Magnetization steps of spins 1/2 on a ring of 4 linked tetrahedra

All 16 sites have spin s = 1/2. H = Σ J Sᵢ·Sⱼ over 28 bonds:
J = 2 on 1–16, 4–5, 8–9, 12–13
J = 1 on 1–2, 1–3, 1–4, 2–3, 2–4, 3–4, 5–6, 5–7, 5–8, 6–7, 6–8, 7–8, 9–10, 9–11, 9–12, 10–11, 10–12, 11–12, 13–14, 13–15, 13–16, 14–15, 14–16, 15–16
Bound the lowest energy E(S) of each total spin. With M the total Sᶻ, which M are provably the ground state's in H − hM?

Bounds on E(S) are rounded outwards (lower ones down, upper ones up). Gaps, steps and percentages come from the printed numbers.

The polarized state has E(8) = 24×0.25 + 4×0.5 = 8. A magnon Σ uᵢS⁻ᵢ lowers this by ε if εuᵢ = Σⱼ J sⱼ(uᵢ − uⱼ). Here Σⱼ J sⱼ is 2.5 on {1,4,5,8,9,12,13,16} and 1.5 on {2,3,6,7,10,11,14,15}, which leads to ε(ε − 2)⁸(ε − 4)(ε² − 4ε + 1)²(ε² − 4ε + 2) = 0. The largest ε is 4. Magnons are bosons whose hard cores and SᶻSᶻ repulsion (J > 0) only raise the energy, so E(8 − k) ≥ 8 − 4k, and ε is the saturation field. A mode with this ε has u = 1 on {1,5,9,13} and −1 on {4,8,12,16}, and 0 elsewhere.

For S = 4, split H − M into solvable pieces, whose minima add up to a lower bound. S(A) sums the spins on the sites A, and a ⊗ b → c gives the sizes of two spins and of their sum. M′ is a piece's own M:
  2 S₁·S₁₆ is least at 1/2 ⊗ 1/2 → 0: 2×(−0.75) = −1.5; likewise S₄·S₅, S₈·S₉ and S₁₂·S₁₃
  0.5 S(1,2,3,4)² − M′ is least at spin 0: 0.5×0 − 1×0 = 0; likewise S(5,6,7,8)², S(9,10,11,12)² and S(13,14,15,16)²
The pieces' fields total 1 on every site. Subtract the squares' s(s+1) terms, 6. The sum is −4×1.5 − 6 = −12, so at M = S, E(S) ≥ −12 + S.

A moment bound minimizes ⟨H⟩ requiring only ⟨O†O⟩ ≥ 0 for spin polynomials O of a given degree (at degree 3, scalars and vectors on connected sites), and that S² acts as S(S+1) in the moments used. From degree 2 it also uses two facts about a sector's lowest state: ⟨[H, Sᵢ·Sⱼ×Sₖ]⟩ = 0, and ⟨[O, [H, O]]⟩ ≥ 0 for O = Σ c Sᵢ·Sⱼ. At S = 4 the sizes are 13 (<0.1 s), 289 (0.5 s) and 610 (1 s) moments. Certified bounds on E(S), with the pieces retuned for each S:
S | multiplets | magnons ≥ | pieces ≥ | degree 1 ≥ | degree 2 ≥ | degree 3 ≥ | trial ≤
7 | 15 | 4.000 | 4.000 | −4.923 | 3.999 | 3.999 | 4.000
6 | 104 | 0.000 | 0.000 | −6.751 | 0.118 | 0.209 | 0.218
5 | 440 | −4.000 | −4.000 | −8.251 | −3.211 | −3.091 | −3.060
4 | 1260 | −8.000 | −8.000 | −9.501 | −5.880 | −5.845 | −5.835
3 | 2548 | −12.000 | −9.000 | −10.501 | −7.068 | −7.021 | −6.956
2 | 3640 | −16.000 | −10.000 | −11.251 | −8.026 | −7.989 | −7.969
1 | 3432 | −20.000 | −11.000 | −11.751 | −8.720 | −8.674 | −8.656
0 | 1430 | −24.000 | −12.000 | −12.001 | −9.224 | −9.224 | −9.223

Relative to the spectrum's width, about 8 + 9.223 = 17.223, the worst gaps to the trial energies are 86% for magnons (at S = 0), 16% for pieces (at S = 0), 52% for degree 1 (at S = 7), 0.88% for degree 2 (at S = 5) and 0.38% for degree 3 (at S = 3).

M = S is lowest wherever its trial energy − hS is below the lower bound − hS′ of every other spin S′. That proves these steps below saturation:
  M = 0 between h = 0 and −8.674 + 9.223 = 0.549
  M = 1 between h = −8.656 + 9.224 = 0.568 and −7.989 + 8.656 = 0.667
  M = 2 between h = −7.969 + 8.674 = 0.705 and −7.021 + 7.969 = 0.948
  M = 3 between h = −6.956 + 7.989 = 1.033 and −5.845 + 6.956 = 1.111
  M = 4 between h = −5.835 + 7.021 = 1.186 and −3.091 + 5.835 = 2.744
  M = 5 between h = −3.06 + 5.845 = 2.785 and 0.209 + 3.06 = 3.269
  M = 6 between h = 0.218 + 3.091 = 3.309 and 4 − 0.218 = 3.782
  M = 7 between h = 4 − 0.209 = 3.791 and 8 − 4 = 4
The widest of these, at 1/2 of the full M, spans 39% of the saturation field.